A ground-state bootstrap for a spin-½ chain of period two with XXZ and XX terms

Each cell n ∈ ℤ has two spins ½, with Pauli matrices (Xₙ, Yₙ, Zₙ) and (X′ₙ, Y′ₙ, Z′ₙ), and

H = Σₙ [−XₙX′ₙZₙ₊₁ − 0.5 XₙX′ₙ].

Without a trial state, bound ⟨XₙX′ₙZₙ₊₁⟩ and the energy per cell, e, in every translation-invariant ground state.

Bounds are rounded outwards (lower ones down, upper ones up). Widths and percentages come from the printed bounds.

A ground state is stationary and no local operator A can lower its energy, so ⟨[H, A]⟩ = 0 and ⟨A†[H, A]⟩ ≥ 0. For example,

[H, Xₙ] = 2i(−Xₙ₋₁X′ₙ₋₁Yₙ),
[H, Zₙ] = 2i(0.5YₙX′ₙ + YₙX′ₙZₙ₊₁),
[H, X′ₙ] = 0,
[H, Z′ₙ] = 2i(0.5XₙY′ₙ + XₙY′ₙZₙ₊₁).

A semidefinite program over locally translation-invariant density matrices on four spins (ordered 1, 1′, 2, …) gives only ⟨XₙX′ₙZₙ₊₁⟩ ≥ −1. Each line adds one equation, or the real part of one inequality, rescaled and with its strings translated to the origin. It was picked for its gain and brevity, from up to 12 violated ones tried at that step. Its value at the previous optimum and the program's new bound follow. Any last steps that gained almost nothing are left out.
- A = X₁ + 3iY₁: ⟨3X₁X′₁ − 38X₁X′₁Z₂⟩ ≤ 0 (was 38.00), and now ⟨XₙX′ₙZₙ₊₁⟩ ≥ −0.079.
- A = Z₁ + 2X₁X′₁ − 2iY₁X′₁: ⟨10Z₁ − 21X₁X′₁ + 4Z₁Z₂ − 26X₁X′₁Z₂ + 4X₁X′₁X₂X′₂⟩ ≤ −4 (was 27.74), and now ⟨XₙX′ₙZₙ₊₁⟩ ≥ −0.011.
- A = 3Z₁ − X₁X′₁: ⟨3Z₁ + 9X₁X′₁ + 6Z₁Z₂ + 20X₁X′₁Z₂ + 6X₁X′₁X₂X′₂⟩ ≥ 0 (was −9.66), and now ⟨XₙX′ₙZₙ₊₁⟩ ≥ −0.008.
- A = Y₁ + iX′₁ − 2iZ₁X′₁: ⟨7Z₁ + 5X₁X′₁ − 2Z₁Z₂ + 12X₁X′₁Z₂ + 2X₁X′₁X₂X′₂⟩ ≥ −4 (was −8.42), and now ⟨XₙX′ₙZₙ₊₁⟩ ≥ −0.002.

Starting afresh from ⟨XₙX′ₙZₙ₊₁⟩ ≤ 1:
- A = 3Z′₁X₂ + iZ′₁Y₂: ⟨11X₁X′₁ − 4X₁X′₁Z₂⟩ ≥ 0 (was −4.00), and now ⟨XₙX′ₙZₙ₊₁⟩ ≤ 0.940.

Starting afresh from e ≤ 1.119:
- A = Z₁ − 2iY₁X′₁: ⟨8Z₁ − 5X₁X′₁ − 18X₁X′₁Z₂⟩ ≤ −4 (was 21.54), and now e ≤ 0.154.
- A = X₁ + 3Z₁X′₁: ⟨3Z₁ − 9X₁X′₁ + 6Z₁Z₂ − 20X₁X′₁Z₂ + 6X₁X′₁X₂X′₂⟩ ≤ 0 (was 6.56), and now e ≤ 0.097.
- A = 2Z₁ − 2X₁X′₁ + iY₁X′₁: ⟨12Z₁ + 13X₁X′₁ + 8Z₁Z₂ + 20X₁X′₁Z₂ + 8X₁X′₁X₂X′₂⟩ ≥ −4 (was −9.98), and now e ≤ 0.027.

The state may be averaged over complex conjugation and over the Pauli strings that commute with H, which settles many equations. With the remaining ones that fit the window (for single strings A within it), and the inequalities of all A on k adjacent spins, the bounds are as follows. Widths are those of e, relative to the estimate |e| ≈ 0.94744 from the trial state below.

spins | k | equations | ⟨XₙX′ₙZₙ₊₁⟩ | e | width / |e| | time
3 | 1 | 0 | −0.001 to 1 | −1.119 to 0.001 | 118% | 0.05 s
4 | 2 | 1 | −0.001 to 0.939 | −1.119 to 0.001 | 118% | 0.1 s
5 | 3 | 3 | 0.530 to 0.632 | −0.959 to −0.878 | 8.5% | 0.2 s
6 | 4 | 7 | 0.545 to 0.614 | −0.9527 to −0.906 | 4.9% | 0.4 s
7 | 4 | 14 | 0.551 to 0.607 | −0.9527 to −0.911 | 4.4% | 0.5 s

A matrix-product state of bond dimension 32 has ⟨XₙX′ₙZₙ₊₁⟩ = 0.5847 and proves e ≤ −0.94744. On seven spins:

conditions | ⟨XₙX′ₙZₙ₊₁⟩
equations only | −0.667 to 0.667
equations, k = 1 | −0.001 to 0.667
equations, k = 2 | −0.001 to 0.662
equations, k = 3 | 0.538 to 0.612
equations, k = 4 | 0.551 to 0.607
e ≤ −0.94744 only | 0.566 to 0.629
equations, k = 4, e ≤ −0.94744 | 0.583 to 0.604

On seven spins positivity alone gives e ≥ −0.9527, and commutators add nothing to these digits. Without a trial state, the best bounds are 0.551 ≤ ⟨XₙX′ₙZₙ₊₁⟩ ≤ 0.607 and −0.9527 ≤ e ≤ −0.911. They come from the first table's row for seven spins. The programs' certificates are not printed.